Anticommutation bounds for the Kitaev model in a field on a ring of 12

With Pauli matrices X, Y, Z on 12 sites, H is the sum of
2XᵢXⱼ on i–j = 4–5, 6–7, 9–10, 11–12
YᵢYⱼ on i–j = 1–12, 2–3, 7–8, 10–11
2ZᵢZⱼ on i–j = 1–2, 3–4, 5–6, 8–9
−Zᵢ on every site
Bound its lowest eigenvalue E₀.

Bounds, including those on the stars' eigenvalues, are rounded outwards (lower ones down, upper ones up). Percentages come from the printed bounds.

The 24 terms alone give E₀ ≥ −8×2 − 16×1 = −32. If strings P anticommute in pairs, (Σ cP)² = Σ c². Split H into such groups, and add up their minima:
  2X₄X₅ + 2Z₃Z₄ ≥ −√8
  2X₆X₇ + 2Z₅Z₆ ≥ −√8
  2X₉X₁₀ + 2Z₈Z₉ ≥ −√8
  2X₁₁X₁₂ + Y₁₀Y₁₁ − Z₁₁ ≥ −√6
  Y₁Y₁₂ − Z₁ ≥ −√2
  Y₂Y₃ + 2Z₁Z₂ ≥ −√5
  Y₇Y₈ − Z₈ ≥ −√2
  the 9 terms left, one by one, ≥ −9
So E₀ ≥ −3×√8 − √6 − 2×√2 − √5 − 9×1 ≥ −25.000.

Halving some terms between two groups does better:
  X₄X₅ + 2Z₃Z₄ ≥ −√5
  X₄X₅ − Z₅ ≥ −√2
  X₆X₇ + 0.5Y₇Y₈ − Z₇ ≥ −1.5
  X₆X₇ + 2Z₅Z₆ ≥ −√5
  X₉X₁₀ + 0.5Y₁₀Y₁₁ − Z₁₀ ≥ −1.5
  X₉X₁₀ + 2Z₈Z₉ ≥ −√5
  X₁₁X₁₂ + 0.5Y₁Y₁₂ − Z₁₂ ≥ −1.5
  X₁₁X₁₂ + 0.5Y₁₀Y₁₁ − Z₁₁ ≥ −1.5
  0.5Y₁Y₁₂ + 2Z₁Z₂ ≥ −√4.25
  0.5Y₂Y₃ − Z₂ ≥ −√1.25
  0.5Y₂Y₃ − Z₃ ≥ −√1.25
  0.5Y₇Y₈ − Z₈ ≥ −√1.25
  the 4 terms left, one by one, ≥ −4
So E₀ ≥ −3×√5 − √2 − 4×1.5 − √4.25 − 3×√1.25 − 4×1 ≥ −23.539.

Or split H into stars, each with the field on a site and half of each of its bonds. Their lowest eigenvalues are at least −2.062 for {1,2,3,8}, −2.237 for {4,5,6,9} and −1.5 for {7,10,11,12}, so E₀ ≥ −23.196.

From above, take a stabilizer state with Z₁ = Z₄ = Z₅ = Z₉ = Z₁₀ = Z₁₁ = Z₁₂ = +1 and X₆X₇ = Z₁Z₂ = Z₃Z₄ = Z₈Z₉ = −1. Then Z₂ = Z₁Z₂·Z₁ = −1 (frustrated), Z₃ = Z₃Z₄·Z₄ = −1 (frustrated) and Z₈ = Z₈Z₉·Z₉ = −1 (frustrated). The other 10 terms average 0, as each anticommutes with one of these (X₄X₅ with Z₄, X₉X₁₀ with Z₉, X₁₁X₁₂ with Z₁₁, Y₁Y₁₂ with Z₁, Y₂Y₃ with Z₁Z₂, Y₇Y₈ with X₆X₇, Y₁₀Y₁₁ with Z₁₀, Z₅Z₆ with X₆X₇, …). So E₀ ≤ −4×2 − 7×1 + 3×1 = −12.

A Lanczos vector on 4096 states certifies E₀ ≤ −15.70995. Relative to that upper bound, the groups are 50% off, the stars 48% and the stabilizer state 24%. A moment bound minimizes ⟨H⟩ requiring only ⟨O†O⟩ ≥ 0, for O in the span of 1 and:
  the 36 single Paulis (108 moments after symmetry): E₀ ≥ −20.873, 33% off
  the 24 terms, knowing only which anticommute (Lovász): E₀ ≥ −22.962, 46% off
  the terms, with their true products (260 moments): E₀ ≥ −16.685, 6.2% off
  + all strings on a site or bond (878 moments, 0.4 s): E₀ ≥ −15.973, 1.7% off
  + products of touching terms (1048 moments, 0.5 s): E₀ ≥ −15.751, 0.26% off

Uncertified means of each type of term:
term | Lovász | last relaxation | a ground state
XX | −0.497 | −0.686 | −0.690
YY | −0.345 | −0.314 | −0.292
ZZ | −0.912 | −0.665 | −0.653
Z | 0.859 | 0.307 | 0.316